# Aronszajn's intermediate Hamiltonians, which keep a few squares of a positive perturbation: one N=N bond of hydrazoic acid

Hydrazoic acid (HN₃, SMILES N=[N+]=[N-], with its heavy atoms numbered from the left). Bond lengths in Å: N2–N3 1.12. We keep 4 electrons in 4 localized RHF/def2-SVP orbitals, and freeze the other 18. Filled in the mean field: 1 = σ(N2–N3), 2 = π(N2–N3). Empty: 3 = π*(N2–N3), 4 = σ*(N2–N3). The exchange integrals (pq|pq) listed below are rounded up, to keep the repulsion positive.

H = Σ h_pq E_pq + ½ Σ (pq|rs) (E_pq E_rs − δ_qr E_ps), where E_pq = a†_p↑ a_q↑ + a†_p↓ a_q↓. It is defined by these rounded integrals, in units of 10 millihartree, with h_pq = h_qp and (pq|rs) = (qp|rs) = (rs|pq). Any others are zero.
h11 = −356, h22 = −245, h33 = −189, h44 = −163, h12 = −1, h13 = −1, h14 = −5, h23 = −8, h24 = 1, h34 = 1
(11|11) = 92, (11|22) = 65, (11|33) = 60, (11|44) = 83, (22|22) = 58, (22|33) = 55, (22|44) = 63, (33|33) = 57, (33|44) = 62, (44|44) = 83
(12|12) = 9, (13|13) = 3, (14|14) = 18, (23|23) = 16, (24|24) = 4, (34|34) = 5
(11|12) = 1, (11|14) = 2, (11|23) = 3, (22|14) = 2, (22|23) = 3, (44|12) = 1, (44|14) = −2, (44|23) = −1
(12|13) = 1, (12|23) = −1, (12|24) = 1, (12|34) = 6, (13|24) = 3, (14|23) = 13

Proved bounds are rounded outwards, and the gaps between them come from the printed numbers. Means, estimates and other approximate numbers below are rounded one at a time, so a list of them can miss its exact total in the last digit, and one that shows as zero may just be small.

Let E be the lowest energy of 4 electrons in a singlet. The plan is to write H = B + V, where B's spectrum is known and V is positive, and then to keep just enough of V. We use the whole space to decide what to keep. But the proof needs V's action on only a few states, so it also works when there are infinitely many, provided that B has only finitely many levels, and no continuum, below E. Write n1 = E_11, T12 = E_12 + E_21 and so on.

## A trial state

H is small enough to diagonalize numerically, so we use the ground state and its energy to choose a short trial state, allowing up to nine configurations and 30 determinants in all. For an upper bound, mix these configurations, where |2↑0↓⟩ means a†_1↑ a†_1↓ a†_2↑ a†_4↓ acting on the vacuum, and so on:
φ1 = |2200⟩
φ2 = |2020⟩
φ3 = |↑↑↓↓⟩ − 2|↑↓↑↓⟩ + |↑↓↓↑⟩ + |↓↑↑↓⟩ − 2|↓↑↓↑⟩ + |↓↓↑↑⟩
φ4 = |0202⟩
φ5 = |2002⟩
φ6 = |0022⟩
φ7 = |0220⟩
φ8 = |2↑0↓⟩ − |2↓0↑⟩
φ9 = |2↑↓0⟩ − |2↓↑0⟩
The determinant |2200⟩ has the energy −2·356 − 2·245 + 92 + 58 + 4·65 − 2·9 = −810. By the Slater–Condon rules, the lower triangle of ⟨φi|H + 810|φj⟩ is
φ1: 0
φ2: 16, 103
φ3: 78, 42, 3144
φ4: 18, 0, 42, 379
φ5: 4, 5, −36, 9, 243
φ6: 0, 18, 78, 16, 3, 484
φ7: 3, 9, −36, 5, 0, 4, 245
φ8: 2, 0, 6, 0, 2, 0, 0, 236
φ9: 0, −6, −12, 0, 0, 0, −2, 2, 130
Take ψ = 500 φ1 − 70 φ2 − 11 φ3 − 22 φ4 − 8 φ5 + 5 φ6 − 5 φ7 − 4 φ8 − 4 φ9. Then ⟨ψ|H + 810|ψ⟩ = −1258843 and ⟨ψ|ψ⟩ = 257014, so E ≤ −810 − 1258843/257014 ≤ −814.89.

## Choosing the solvable part

Taking V to be the whole repulsion would leave a lowest energy of about −1205, which is far too low. So put only the repulsion of the density's fluctuation into V. That is ½ Σ (pq|rs) δE_pq δE_rs, with each δE measured from its mean in φ1, and an exact Cholesky factorization shows that it is a sum of squares. What it leaves of H is
−560 − 103 n1 − 42.5 n2 + 0.5 n3 + 74 n4 + 0.5 T12 − 0.5 T13 + 2.5 T14 + 2 T23 + T24 + T34
Squaring a_p ± a_q and its adjoint bounds each ±T_pq by n_p + n_q, by 4 − n_p − n_q, and so by 2. Use the first if φ1 has fewer than two electrons in p and q, the second if it has more, and otherwise 2. Putting those squares into V too leaves
B = −574 − 102.5 n1 − 42 n2 − 0.5 n3 + 73 n4

From here on, measure energies from −810, so that the upper bound from ψ is −4.89. With the occupations written in a row, the lowest of B's 20 singlet levels are
−53 for 2200, −11.5 for 2110, 30 for 2020, 49 for 1210, 62 for 2101
Each square that we keep will have rank one, so adding it to B can lift only one level past a given energy. So a tight bound needs a square for each level of B below E. If no level lies between E and the energy of ψ, that is two squares.

## Keeping one square

Since V = H − B is positive, the Cauchy–Schwarz inequality gives V ≥ V|ψ⟩⟨ψ|V/⟨ψ|V|ψ⟩. More generally, for several states u,
V ≥ Σ V|u_j⟩ (S⁻¹)_jk ⟨u_k|V, with S_jk = ⟨u_j|V|u_k⟩,
because the difference is (1 − R)† V (1 − R), for R = Σ |u_j⟩ (S⁻¹)_jk ⟨u_k|V. Call B plus the right-hand side H′. It acts on each u just as H does, so it is best to start with a good trial state.
For the normalized ψ, V has a mean of about 44.5, and Vψ has a length of about 51.6, with 85% of its weight on 2200, 6.7% on 1111 and 6.6% on 0202, leaving out any smaller parts.

The lowest levels of H′ are now about −11.50, −4.93 and 31.18. In its lowest state, the part of V that has been left out has a mean of about 76.50.

## The second square

Let w be the lowest state of H′, normalized, and V′ the part of V that is left out. Adding a state χ to the u raises the energy of w by ⟨χ|V′|w⟩²/⟨χ|V′|χ⟩, but the lowest level can't rise past the present second one. For each new square, we evaluate that formula for every configuration of up to six determinants that the u don't already span. The leading candidates are those in the top three, either by that formula or by their weight in w. Here are the leading candidates out of 20 configurations, with computed values.

|2200⟩: weight 0.000 in w, raises its energy by 0.00, new lowest level −11.50
|2↑↓0⟩ − |2↓↑0⟩: weight 1.000 in w, raises its energy by 76.50, new lowest level −4.93
|2020⟩: weight 0.000 in w, raises its energy by 0.24, new lowest level −11.41
|↑20↓⟩ − |↓20↑⟩: weight 0.000 in w, raises its energy by 4.97, new lowest level −8.49
|↑02↓⟩ − |↓02↑⟩: weight 0.000 in w, raises its energy by 5.21, new lowest level −8.07

Take χ1 = |2↑↓0⟩ − |2↓↑0⟩. For the normalized χ1, V has a mean of about 76.5, and Vχ1 has a length of about 84.5, with 82% of its weight on 2110, 7.4% on 1021, 5.6% on 1201 and 4.5% on 0112, leaving out any smaller parts.

The lowest levels of H′ are now about −4.93, 30.85 and 49.00. In its lowest state, the part of V that has been left out has a mean of about 0.02.
The lowest level is now within about 12% of the upper bound, which is our rule for stopping.

## Proving the bound

Completing squares in two different orders shows that the number of levels of H′ below L is the number of levels of B below L, less the number of negative eigenvalues of the Weinstein–Aronszajn matrix
W_jk = S_jk + ⟨u_j|V (B − L)⁻¹ V|u_k⟩.
Take L = −4.94, which has two levels of B below it. With the states as written, and not normalized, the lower triangle of W is about
ψ: −1318
χ1: 184, −1617
Gaussian elimination in exact arithmetic, on the unrounded matrix, gives pivots of about −1318 and −1591, of which two are negative. So H′ has no level below L, and E ≥ −810 − 4.94 = −814.94.

## Result

So −814.94 ≤ E ≤ −814.89 is proved for this Hamiltonian. The window is 0.05 wide (about 0.50 millihartree), against the 4.89 by which the upper bound lies below the mean-field determinant. Diagonalizing in floating point gives E ≈ −814.92, which isn't part of the proof.

# The same method for one N=N bond of hydrazoic acid with its N2–N3 bond stretched to 1.50 Å

Hydrazoic acid (HN₃, SMILES N=[N+]=[N-], with its heavy atoms numbered from the left), with its N2–N3 bond stretched from 1.12 to 1.50 Å. We keep 4 electrons in 4 localized RHF/def2-SVP orbitals, and freeze the other 18. Filled in the mean field: 1 = σ(N2–N3), 2 = π(N2–N3). Empty: 3 = π*(N2–N3), 4 = σ*(N2–N3). The exchange integrals (pq|pq) listed below are rounded up, to keep the repulsion positive.

H = Σ h_pq E_pq + ½ Σ (pq|rs) (E_pq E_rs − δ_qr E_ps), where E_pq = a†_p↑ a_q↑ + a†_p↓ a_q↓. It is defined by these rounded integrals, in units of 5 millihartree, with h_pq = h_qp and (pq|rs) = (qp|rs) = (rs|pq). Any others are zero.
h11 = −556, h22 = −418, h33 = −337, h44 = −343, h12 = 1, h13 = −4, h14 = −40, h23 = −38, h24 = 1, h34 = −2
(11|11) = 150, (11|22) = 112, (11|33) = 101, (11|44) = 127, (22|22) = 106, (22|33) = 95, (22|44) = 100, (33|33) = 108, (33|44) = 113, (44|44) = 143
(12|12) = 15, (13|13) = 6, (14|14) = 31, (23|23) = 31, (24|24) = 6, (34|34) = 8
(11|13) = 2, (11|14) = 18, (11|23) = 14, (11|24) = −1, (11|34) = 3, (22|12) = −1, (22|13) = −1, (22|14) = 13, (22|23) = 15, (22|24) = −1, (22|34) = 2, (33|12) = 2, (33|14) = −6, (33|23) = −9, (33|24) = −1, (44|12) = 3, (44|13) = 1, (44|14) = −11, (44|23) = −10, (44|24) = −2
(12|13) = 5, (12|14) = −2, (12|23) = −4, (12|24) = 4, (12|34) = 7, (13|14) = 1, (13|23) = 1, (13|24) = 5, (13|34) = 1, (14|23) = 24, (14|24) = 2, (14|34) = 3, (23|24) = 2, (23|34) = 2

Let E be the lowest energy of 4 electrons in a singlet.

## A trial state

H is small enough to diagonalize numerically, so we use the ground state and its energy to choose a short trial state, allowing up to nine configurations and 30 determinants in all. For an upper bound, mix these configurations, where |2↑↓0⟩ means a†_1↑ a†_1↓ a†_2↑ a†_3↓ acting on the vacuum, and so on:
φ1 = |2200⟩
φ2 = |2020⟩
φ3 = |↑↑↓↓⟩ − 2|↑↓↑↓⟩ + |↑↓↓↑⟩ + |↓↑↑↓⟩ − 2|↓↑↓↑⟩ + |↓↓↑↑⟩
φ4 = |0202⟩
φ5 = |2↑↓0⟩ − |2↓↑0⟩
φ6 = |↑02↓⟩ − |↓02↑⟩
φ7 = |0022⟩
φ8 = |2002⟩
φ9 = |0220⟩
The determinant |2200⟩ has the energy −2·556 − 2·418 + 150 + 106 + 4·112 − 2·15 = −1274. By the Slater–Condon rules, the lower triangle of ⟨φi|H + 1274|φj⟩ is
φ1: 0
φ2: 31, 138
φ3: 144, 102, 3582
φ4: 31, 0, 102, 389
φ5: 0, −48, −114, 0, 176
φ6: 0, −70, −258, 0, 86, 762
φ7: 0, 31, 144, 31, 0, −128, 601
φ8: 6, 8, −42, 15, 0, −2, 6, 215
φ9: 6, 15, −42, 8, −10, 8, 6, 0, 296
Take ψ = 200 φ1 − 42 φ2 − 7 φ3 − 14 φ4 − 12 φ5 − 4 φ6 + 4 φ7 − 4 φ8 − 3 φ9. Then ⟨ψ|H + 1274|ψ⟩ = −597310 and ⟨ψ|ψ⟩ = 42909, so E ≤ −1274 − 597310/42909 ≤ −1287.92.

## Choosing the solvable part

Taking V to be the whole repulsion would leave a lowest energy of about −1993, which is far too low. So put only the repulsion of the density's fluctuation into V. That is ½ Σ (pq|rs) δE_pq δE_rs, with each δE measured from its mean in φ1, and an exact Cholesky factorization shows that it is a sum of squares. What it leaves of H is
−960 − 133 n1 − 61 n2 − 21.5 n3 + 17 n4 − 2 T12 − 2.5 T13 + 16 T14 + 14.5 T23 − 1.5 T24 + 6.5 T34
Squaring a_p ± a_q and its adjoint bounds each ±T_pq by n_p + n_q, by 4 − n_p − n_q, and so by 2. Use the first if φ1 has fewer than two electrons in p and q, the second if it has more, and otherwise 2. Putting those squares into V too leaves
B = −1037 − 131 n1 − 59 n2 − 28 n3 + 10.5 n4

From here on, measure energies from −1274, so that the upper bound from ψ is −13.92. With the occupations written in a row, the lowest of B's 20 singlet levels are
−143 for 2200, −112 for 2110, −81 for 2020, −73.5 for 2101, −42.5 for 2011, −40 for 1210, −9 for 1120, −4 for 2002, −1.5 for 1201
Each square that we keep will have rank one, so adding it to B can lift only one level past a given energy. So a tight bound needs a square for each level of B below E. If no level lies between E and the energy of ψ, that is six squares.

## Keeping one square

For the normalized ψ, V has a mean of about 122.3, and Vψ has a length of about 126.4, with 97% of its weight on 2200, leaving out any smaller parts.

The lowest levels of H′ are now about −112.16, −82.37 and −73.54. In its lowest state, the part of V that has been left out has a mean of about 198.94.

## The second square

Here are the leading candidates out of 20 configurations, with computed values.

|2200⟩: weight 0.007 in w, raises its energy by 5.86, new lowest level −111.26
|2↑↓0⟩ − |2↓↑0⟩: weight 0.993 in w, raises its energy by 198.75, new lowest level −83.61
|2020⟩: weight 0.000 in w, raises its energy by 3.85, new lowest level −111.73
|↑20↓⟩ − |↓20↑⟩: weight 0.000 in w, raises its energy by 8.01, new lowest level −109.54

Take χ1 = |2↑↓0⟩ − |2↓↑0⟩. For the normalized χ1, V has a mean of about 200.0, and Vχ1 has a length of about 215.4, with 86% of its weight on 2110, 4.0% on 1021, 3.6% on 1201 and 2.5% on 2020, leaving out any smaller parts.

The lowest levels of H′ are now about −83.61, −73.60 and −42.63. In its lowest state, the part of V that has been left out has a mean of about 213.93.

## The third square

|2200⟩: weight 0.047 in w, raises its energy by 145.06, new lowest level −73.63
|2020⟩: weight 0.913 in w, raises its energy by 213.47, new lowest level −73.61
|↑20↓⟩ − |↓20↑⟩: weight 0.000 in w, raises its energy by 0.02, new lowest level −83.61
2|↑↑↓↓⟩ − |↑↓↑↓⟩ − |↑↓↓↑⟩ − |↓↑↑↓⟩ − |↓↑↓↑⟩ + 2|↓↓↑↑⟩: weight 0.000 in w, raises its energy by 7.94, new lowest level −81.37

Take χ2 = |2020⟩. For the normalized χ2, V has a mean of about 219.0, and Vχ2 has a length of about 236.0, with 86% of its weight on 2020, 4.4% on 1021, 3.3% on 1111 and 2.1% on 2110, leaving out any smaller parts.

The lowest levels of H′ are now about −73.61, −42.68 and −40.13. In its lowest state, the part of V that has been left out has a mean of about 161.53.

## The fourth square

|2200⟩: weight 0.001 in w, raises its energy by 0.29, new lowest level −73.52
|2↑0↓⟩ − |2↓0↑⟩: weight 0.996 in w, raises its energy by 161.52, new lowest level −43.58
|20↑↓⟩ − |20↓↑⟩: weight 0.000 in w, raises its energy by 2.94, new lowest level −73.24
|↑20↓⟩ − |↓20↑⟩: weight 0.000 in w, raises its energy by 0.00, new lowest level −73.61
|↑↓02⟩ − |↓↑02⟩: weight 0.000 in w, raises its energy by 3.38, new lowest level −72.37

Take χ3 = |2↑0↓⟩ − |2↓0↑⟩. For the normalized χ3, V has a mean of about 162.5, and Vχ3 has a length of about 168.0, with 94% of its weight on 2101, 2.8% on 1102 and 2.2% on 2011, leaving out any smaller parts.

The lowest levels of H′ are now about −43.58, −40.14 and −16.04. In its lowest state, the part of V that has been left out has a mean of about 202.45.

## The fifth square

|2200⟩: weight 0.004 in w, raises its energy by 0.08, new lowest level −43.57
|20↑↓⟩ − |20↓↑⟩: weight 0.955 in w, raises its energy by 202.00, new lowest level −40.14
|↑2↓0⟩ − |↓2↑0⟩: weight 0.002 in w, raises its energy by 0.66, new lowest level −43.57
|↑0↓2⟩ − |↓0↑2⟩: weight 0.000 in w, raises its energy by 5.39, new lowest level −41.89
|02↑↓⟩ − |02↓↑⟩: weight 0.000 in w, raises its energy by 0.98, new lowest level −43.29

Take χ4 = |20↑↓⟩ − |20↓↑⟩. For the normalized χ4, V has a mean of about 214.5, and Vχ4 has a length of about 221.2, with 94% of its weight on 2011 and 3.4% on 1012, leaving out any smaller parts.

The lowest levels of H′ are now about −40.14, −16.17 and −11.52. In its lowest state, the part of V that has been left out has a mean of about 164.90.

## The sixth square

|2200⟩: weight 0.004 in w, raises its energy by 0.16, new lowest level −40.10
|↑2↓0⟩ − |↓2↑0⟩: weight 0.993 in w, raises its energy by 164.89, new lowest level −16.18
|↑↓20⟩ − |↓↑20⟩: weight 0.000 in w, raises its energy by 3.70, new lowest level −39.70
|02↑↓⟩ − |02↓↑⟩: weight 0.000 in w, raises its energy by 2.21, new lowest level −39.33

Take χ5 = |↑2↓0⟩ − |↓2↑0⟩. For the normalized χ5, V has a mean of about 166.0, and Vχ5 has a length of about 171.0, with 94% of its weight on 1210, 2.7% on 1120 and 1.8% on 0211, leaving out any smaller parts.

The lowest levels of H′ are now about −16.18, −11.53 and −9.80. In its lowest state, the part of V that has been left out has a mean of about 61.62.

## The seventh square

|2200⟩: weight 0.663 in w, raises its energy by 2.24, new lowest level −15.89
|↑20↓⟩ − |↓20↑⟩: weight 0.200 in w, raises its energy by 42.98, new lowest level −14.98
|↑↓20⟩ − |↓↑20⟩: weight 0.070 in w, raises its energy by 16.30, new lowest level −15.69
|0↑↓2⟩ − |0↓↑2⟩: weight 0.002 in w, raises its energy by 3.17, new lowest level −15.51

Take χ6 = |↑20↓⟩ − |↓20↑⟩. For the normalized χ6, V has a mean of about 207.5, and Vχ6 has a length of about 224.2, with 86% of its weight on 1201, 3.7% on 0112, 3.3% on 0202 and 3.3% on 2110, leaving out any smaller parts.

The lowest levels of H′ are now about −14.98, −9.84 and −4.26. In its lowest state, the part of V that has been left out has a mean of about 19.86.
The lowest level is now within about 12% of the upper bound, which is our rule for stopping.

## Proving the bound

Take L = −14.99, which has six levels of B below it. With the states as written, and not normalized, the lower triangle of W is about
ψ: −1656
χ1: 2336, −114.8
χ2: 287.6, 130.1, −436.8
χ3: 2285, −52.56, −3.599, −597.3
χ4: −5035, −3.921, −50.50, 455.3, −2867
χ5: 1493, −26.29, −25.06, −65.25, 194.2, −1596
χ6: 9751, 1261, −55.92, 14.24, 69.39, 46.86, 6879
Gaussian elimination in exact arithmetic, on the unrounded matrix, gives pivots of about −1656, 3182, −477, −564, −2817, −1564 and −109, of which six are negative. So H′ has no level below L, and E ≥ −1274 − 14.99 = −1288.99.

## Result

So −1288.99 ≤ E ≤ −1287.92 is proved for this Hamiltonian. The window is 1.07 wide (about 5.4 millihartree), against the 13.92 by which the upper bound lies below the mean-field determinant. Diagonalizing in floating point gives E ≈ −1288.16, which isn't part of the proof.

# The same method for one N=O bond and one lone pair of dinitrogen trioxide with its O1–N2–N3–O4 dihedral at 0°

Dinitrogen trioxide (N₂O₃, SMILES O=N[N+](=O)[O-], with its heavy atoms numbered from the left), turned about its N2–N3 bond so that the dihedral O1–N2–N3–O4 is 0° (from 180°). Bond lengths in Å: O1–N2 1.16. We keep 6 electrons in 5 delocalized RHF/6-31G orbitals, named by their main parts, and freeze the other 32. Filled in the mean field: 1 = σ(O1–N2) + sp(O1), 2 = σ(O1–N2) − sp(O1), 3 = π(O1–N2). Empty: 4 = π*(O1–N2), 5 = σ*(O1–N2). The exchange integrals (pq|pq) listed below are rounded up, to keep the repulsion positive.

H = Σ h_pq E_pq + ½ Σ (pq|rs) (E_pq E_rs − δ_qr E_ps), where E_pq = a†_p↑ a_q↑ + a†_p↓ a_q↓. It is defined by these rounded integrals, in units of 5 millihartree, with h_pq = h_qp and (pq|rs) = (qp|rs) = (rs|pq). Any others are zero.
h11 = −989, h22 = −803, h33 = −716, h44 = −636, h55 = −612, h12 = −14, h15 = −83, h25 = −17, h34 = −95
(11|11) = 171, (11|22) = 133, (11|33) = 128, (11|44) = 124, (11|55) = 155, (22|22) = 161, (22|33) = 114, (22|44) = 111, (22|55) = 125, (33|33) = 115, (33|44) = 116, (33|55) = 122, (44|44) = 124, (44|55) = 126, (55|55) = 155
(12|12) = 22, (13|13) = 19, (14|14) = 10, (15|15) = 31, (23|23) = 9, (24|24) = 10, (25|25) = 20, (34|34) = 40, (35|35) = 7, (45|45) = 9
(11|12) = 16, (11|15) = 22, (11|25) = −3, (11|34) = 18, (22|12) = −14, (22|15) = 15, (22|25) = 19, (22|34) = 31, (33|12) = 4, (33|15) = 10, (33|25) = −3, (33|34) = 9, (44|12) = 7, (44|15) = 2, (44|25) = −8, (44|34) = −2, (55|12) = 18, (55|15) = 9, (55|25) = −9, (55|34) = 3
(12|15) = −8, (12|25) = −15, (12|34) = −18, (13|14) = 7, (13|23) = −4, (13|24) = −10, (13|35) = 2, (13|45) = 10, (14|23) = −7, (14|24) = −4, (14|35) = 6, (14|45) = 1, (15|25) = 15, (15|34) = 25, (23|24) = 6, (23|35) = −3, (23|45) = 1, (24|35) = 1, (24|45) = −4, (25|34) = 19

Let E be the lowest energy of 6 electrons in a singlet.

## A trial state

H is small enough to diagonalize numerically, so we use the ground state and its energy to choose a short trial state, allowing up to nine configurations and 30 determinants in all. For an upper bound, mix these configurations, where |↑↓202⟩ means a†_1↑ a†_2↓ a†_3↑ a†_3↓ a†_5↑ a†_5↓ acting on the vacuum, and so on:
φ1 = |22200⟩
φ2 = |22020⟩
φ3 = |↑2↑↓↓⟩ − 2|↑2↓↑↓⟩ + |↑2↓↓↑⟩ + |↓2↑↑↓⟩ − 2|↓2↑↓↑⟩ + |↓2↓↑↑⟩
φ4 = |2↑↑↓↓⟩ − |2↑↓↑↓⟩ − |2↓↑↓↑⟩ + |2↓↓↑↑⟩
φ5 = |02202⟩
φ6 = |20202⟩
φ7 = |↑↓202⟩ − |↓↑202⟩
φ8 = |20220⟩
φ9 = |02022⟩
The determinant |22200⟩ has the energy −2·989 − 2·803 − 2·716 + 171 + 161 + 115 + 4·133 + 4·128 + 4·114 − 2·22 − 2·19 − 2·9 = −3169. By the Slater–Condon rules, the lower triangle of ⟨φi|H + 3169|φj⟩ is
φ1: 0
φ2: 40, 157
φ3: 150, 90, 5754
φ4: 74, 74, 54, 1398
φ5: 31, 0, 90, 0, 710
φ6: 20, 0, 0, 74, 22, 482
φ7: −30, 0, −108, −80, 10, 70, 1170
φ8: 10, 9, 0, −4, 0, 9, 0, 231
φ9: 0, 31, 150, 0, 40, 0, 0, 0, 877
Take ψ = 500 φ1 − 102 φ2 − 11 φ3 − 18 φ4 − 20 φ5 − 18 φ6 + 12 φ7 − 16 φ8 + 6 φ9. Then ⟨ψ|H + 3169|ψ⟩ = −4488622 and ⟨ψ|ψ⟩ = 264456, so E ≤ −3169 − 4488622/264456 ≤ −3185.97.

## Choosing the solvable part

Taking V to be the whole repulsion would leave a lowest energy of about −5179, which is far too low. So put only the repulsion of the density's fluctuation into V. That is ½ Σ (pq|rs) δE_pq δE_rs, with each δE measured from its mean in φ1, and an exact Cholesky factorization shows that it is a sum of squares. What it leaves of H is
−2394 − 251.5 n1 − 98 n2 − 97 n3 − 30.5 n4 + 81 n5 − 6.5 T12 + 1.5 T15 + 11.5 T25 + 11 T34
Squaring a_p ± a_q and its adjoint bounds each ±T_pq by n_p + n_q, by 4 − n_p − n_q, and so by 2. Use the first if φ1 has fewer than two electrons in p and q, the second if it has more, and otherwise 2. Putting those squares into V too leaves
B = −2468 − 245 n1 − 91.5 n2 − 97 n3 − 30.5 n4 + 81 n5

From here on, measure energies from −3169, so that the upper bound from ψ is −16.97. With the occupations written in a row, the lowest of B's 50 singlet levels are
−166 for 22200, −105 for 21210, −99.5 for 22110, −44 for 20220, −38.5 for 21120, −33 for 22020, 6.5 for 21201, 12 for 22101, 48.5 for 12210
Each square that we keep will have rank one, so adding it to B can lift only one level past a given energy. So a tight bound needs a square for each level of B below E. If no level lies between E and the energy of ψ, that is six squares.

## Keeping one square

For the normalized ψ, V has a mean of about 138.3, and Vψ has a length of about 149.1, with 94% of its weight on 22200 and 1.7% on 02202, leaving out any smaller parts.

The lowest levels of H′ are now about −105.00, −99.56 and −44.02. In its lowest state, the part of V that has been left out has a mean of about 199.00.

## The second square

Here are the leading candidates out of 50 configurations, with computed values.

|22200⟩: weight 0.000 in w, raises its energy by 0.00, new lowest level −105.00
|22↑↓0⟩ − |22↓↑0⟩: weight 0.000 in w, raises its energy by 0.00, new lowest level −105.00
|2↑2↓0⟩ − |2↓2↑0⟩: weight 1.000 in w, raises its energy by 199.00, new lowest level −99.56
|2↑↓20⟩ − |2↓↑20⟩: weight 0.000 in w, raises its energy by 7.36, new lowest level −103.35
2|↑↑2↓↓⟩ − |↑↓2↑↓⟩ − |↑↓2↓↑⟩ − |↓↑2↑↓⟩ − |↓↑2↓↑⟩ + 2|↓↓2↑↑⟩: weight 0.000 in w, raises its energy by 4.30, new lowest level −102.78

Take χ1 = |2↑2↓0⟩ − |2↓2↑0⟩. For the normalized χ1, V has a mean of about 199.0, and Vχ1 has a length of about 216.0, with 85% of its weight on 21210, 3.4% on 21120, 2.4% on 11211 and 2.2% on 11121, leaving out any smaller parts.

The lowest levels of H′ are now about −99.56, −44.02 and −42.42. In its lowest state, the part of V that has been left out has a mean of about 214.59.

## The third square

|22200⟩: weight 0.002 in w, raises its energy by 1.91, new lowest level −99.07
|22↑↓0⟩ − |22↓↑0⟩: weight 0.998 in w, raises its energy by 214.57, new lowest level −44.16
|22020⟩: weight 0.000 in w, raises its energy by 1.85, new lowest level −99.11
|↑220↓⟩ − |↓220↑⟩: weight 0.000 in w, raises its energy by 7.33, new lowest level −95.76
|↑202↓⟩ − |↓202↑⟩: weight 0.000 in w, raises its energy by 7.87, new lowest level −95.04

Take χ2 = |22↑↓0⟩ − |22↓↑0⟩. For the normalized χ2, V has a mean of about 214.5, and Vχ2 has a length of about 234.4, with 84% of its weight on 22110, 3.5% on 12021, 2.9% on 12201 and 2.5% on 21201, leaving out any smaller parts.

The lowest levels of H′ are now about −44.16, −42.42 and −34.25. In its lowest state, the part of V that has been left out has a mean of about 274.77.

## The fourth square

|22200⟩: weight 0.001 in w, raises its energy by 10.75, new lowest level −43.49
|22020⟩: weight 0.001 in w, raises its energy by 1.31, new lowest level −44.09
|20220⟩: weight 0.994 in w, raises its energy by 274.42, new lowest level −42.42
|↑022↓⟩ − |↓022↑⟩: weight 0.000 in w, raises its energy by 9.32, new lowest level −42.42

Take χ3 = |20220⟩. For the normalized χ3, V has a mean of about 275.0, and Vχ3 has a length of about 287.9, with 91% of its weight on 20220, 3.9% on 10221 and 2.5% on 11220, leaving out any smaller parts.

The lowest levels of H′ are now about −42.42, −34.25 and −18.45. In its lowest state, the part of V that has been left out has a mean of about 194.28.

## The fifth square

|2↑↓20⟩ − |2↓↑20⟩: weight 0.910 in w, raises its energy by 193.82, new lowest level −34.25
|202↑↓⟩ − |202↓↑⟩: weight 0.001 in w, raises its energy by 1.22, new lowest level −42.10
|↑22↓0⟩ − |↓22↑0⟩: weight 0.000 in w, raises its energy by 4.09, new lowest level −41.13
2|↑↑↓2↓⟩ − |↑↓↑2↓⟩ − |↑↓↓2↑⟩ − |↓↑↑2↓⟩ − |↓↑↓2↑⟩ + 2|↓↓↑2↑⟩: weight 0.000 in w, raises its energy by 5.40, new lowest level −39.65

Take χ4 = |2↑↓20⟩ − |2↓↑20⟩. For the normalized χ4, V has a mean of about 217.5, and Vχ4 has a length of about 235.6, with 85% of its weight on 21120, 3.3% on 11121, 2.9% on 21210 and 2.0% on 20121, leaving out any smaller parts.

The lowest levels of H′ are now about −34.25, −18.45 and 0.66. In its lowest state, the part of V that has been left out has a mean of about 193.48.

## The sixth square

|22200⟩: weight 0.039 in w, raises its energy by 136.10, new lowest level −18.45
|22020⟩: weight 0.939 in w, raises its energy by 192.78, new lowest level −18.46
|2↑20↓⟩ − |2↓20↑⟩: weight 0.002 in w, raises its energy by 0.28, new lowest level −34.21
2|↑2↑↓↓⟩ − |↑2↓↑↓⟩ − |↑2↓↓↑⟩ − |↓2↑↑↓⟩ − |↓2↑↓↑⟩ + 2|↓2↓↑↑⟩: weight 0.000 in w, raises its energy by 8.08, new lowest level −30.35

Take χ5 = |22020⟩, which raises the energy of w the most, since we choose by that while the second level is below the upper bound. For the normalized χ5, V has a mean of about 190.0, and Vχ5 has a length of about 210.0, with 82% of its weight on 22020, 4.3% on 12111, 3.6% on 22200 and 3.1% on 21111, leaving out any smaller parts.

The lowest levels of H′ are now about −18.46, 0.24 and 11.98. In its lowest state, the part of V that has been left out has a mean of about 4.37.
The lowest level is now within about 12% of the upper bound, which is our rule for stopping.

## Proving the bound

Take L = −18.46, which has six levels of B below it. With the states as written, and not normalized, the lower triangle of W is about
ψ: −6080
χ1: 0, −615
χ2: −1535, 0, −580
χ3: 3.62, 0, 141, −2661
χ4: 0, −916, 0, 0, −4248
χ5: 2053, 0, 344, −207, 0, −2280
Gaussian elimination in exact arithmetic, on the unrounded matrix, gives pivots of about −6080, −615, −192, −2558, −2882 and −1385, of which six are negative. So H′ has no level below L, and E ≥ −3169 − 18.46 = −3187.46.

## Result

So −3187.46 ≤ E ≤ −3185.97 is proved for this Hamiltonian. The window is 1.49 wide (about 7.5 millihartree), against the 16.97 by which the upper bound lies below the mean-field determinant. Diagonalizing in floating point gives E ≈ −3186.63, which isn't part of the proof.